Electron capture from Be³⁺ (n = 3) into Al¹²⁺ (n = 8)

An electron in ℝ³ has H = −½Δ − 13/r_A − 4/r_B in atomic units, with A and B fixed R apart. In ξ = (r_A+r_B)/R and η = (r_B−r_A)/R, the level 8iπ of AlBe¹⁶⁺ has axial angular momentum m = 1, one node in ξ and 5 nodes in η, and 9kπ has one more in η (the names are those of the united atom). How close do their energies E come for 13 ≤ R ≤ 20?

Bounds are rounded outwards (lower ones down, upper ones up). Percentages and the tables' bounds on the gap come from the printed numbers.

A's n = 8 parabolic state with n₁ = 1, n₂ = 5 has E ≈ −169/128 − 4/R − 192/(13R²) − 4224/(169R³), and B's n = 3 state with n₂ = 0 has E ≈ −8/9 − 13/R + 117/(8R²) + 117/(16R³). To order 1/R these uncertified curves meet at 9/(497/1152) = 20.9, and with all their terms at 16.4. Their combinations have 5 + 0 = 5 or 6 nodes in η.

With E = −2p²/R², 2r_Ar_B(H−E) is the sum of X = −∂(ξ²−1)∂ + 1/(ξ²−1) + p²(ξ²−1) − 17Rξ on ξ > 1 and Y = −∂(1−η²)∂ + 1/(1−η²) + p²(1−η²) − 9Rη on |η| < 1. Both levels use X's second eigenvalue α, with Y's sixth or seventh β. Those never coincide, so 8iπ and 9kπ can't cross. As α + β grows with p and vanishes at a level, the level is above a trial energy exactly when α + β > 0 there. On Laguerre and Legendre series, X and Y are diagonal plus a sum of squares. Dropping the squares beyond a cut gives exact floors under α and β, and zeroing the coefficients beyond it gives ceilings.
At R = 16.677 and p = 15.009, 8iπ has α ≤ −196.12 and β ≤ 196.11, so α + β ≤ −0.01, and 9kπ has α ≥ −196.121 and β ≥ 196.125, so α + β ≥ 0.004. In Y, 225.3(1−η²) − 150.1η crests at η = −0.33 with the value 250.3, 54.2 above 8iπ's β ≈ 196.1, so the electron has to tunnel from B to A.

At 16.677, cuts at N Laguerre and L Legendre terms give:
N | L | 8iπ | 9kπ | apart by at least | time
3 | 16 | [−2.12, −1.61] | [−1.78, −1.53] | overlap | 20 ms
3 | 18 | [−1.73, −1.61] | [−1.69, −1.59] | overlap | 20 ms
4 | 20 | [−1.637, −1.619] | [−1.622, −1.616] | overlap | 20 ms
4 | 23 | [−1.6214, −1.6199] | [−1.6209, −1.6197] | overlap | 20 ms
5 | 26 | [−1.620102, −1.620090] | [−1.619898, −1.619886] | 0.000192 | 20 ms
6 | 26 | [−1.620093, −1.620091] | [−1.619889, −1.619887] | 0.000202 | 20 ms

From 13 to 20 the two trade places. The last column has each one's probability (uncertified) of being on B's side of the crest in Y's potential.
R | 8iπ | 9kπ | gap ≤ | on B
13 | [−1.814, −1.813] | [−1.734, −1.733] | 0.081 | >0.99, 0.01
16.66 | [−1.62073, −1.62072] | [−1.62035, −1.62034] | 0.00039 | 0.92, 0.08
16.67 | [−1.62034, −1.62033] | [−1.62010, −1.62009] | 0.00025 | 0.76, 0.24
16.677 | [−1.6200918, −1.6200917] | [−1.6198875, −1.6198874] | 0.000205 | 0.48, 0.52
16.685 | [−1.61987, −1.61986] | [−1.61961, −1.61960] | 0.00027 | 0.19, 0.81
16.7 | [−1.61951, −1.61950] | [−1.61902, −1.61901] | 0.00050 | 0.04, 0.96
20 | [−1.561, −1.560] | [−1.505, −1.504] | 0.057 | <0.01, >0.99

A table says nothing between its rows, but the product RE falls as R grows, by the virial theorem. So on a stretch [x, y] the gap is at least (y × 9kπ's floor at y − x × 8iπ's ceiling at x)/y. For instance,
on [19.3, 20], (19.3×1.571 − 20×1.505)/20 ≥ 0.0110;
on [18.75, 19.3], (18.75×1.58 − 19.3×1.526)/19.3 ≥ 0.00897;
on [18.32, 18.75], (18.32×1.587 − 18.75×1.544)/18.75 ≥ 0.00660;
on [16.6773, 16.6783], (16.6773×1.620082 − 16.6783×1.619846)/16.6783 ≥ 0.000138;
on [16.6763, 16.6773], (16.6763×1.620114 − 16.6773×1.619878)/16.6773 ≥ 0.000138;
on [16.6753, 16.6763], (16.6753×1.620146 − 16.6763×1.61991)/16.6763 ≥ 0.000138;
on [13.22, 13.91], (13.22×1.799 − 13.91×1.698)/13.91 ≥ 0.0117;
on [13, 13.22], (13×1.813 − 13.22×1.725)/13.22 ≥ 0.0578.
71 stretches prove a gap of at least 0.000120, 118 stretches (3.4 s) prove 0.000190, and 199 stretches (5.6 s) prove 0.000201. So the least gap is in [0.000201, 0.000205], which fixes it to 2.0%; its top end is 0.023% of Be³⁺'s n = 3 binding energy.

The slopes of the two series differ by 9/R² − 58.8/R³ − 96.9/R⁴ = 0.0184 at R = 16.7. With that, Landau–Zener theory (no bound) gives even odds of capture in one passage at the radial speed π(0.000205)²/(2 ln 2 × 0.0184) = 5.2×10⁻⁶.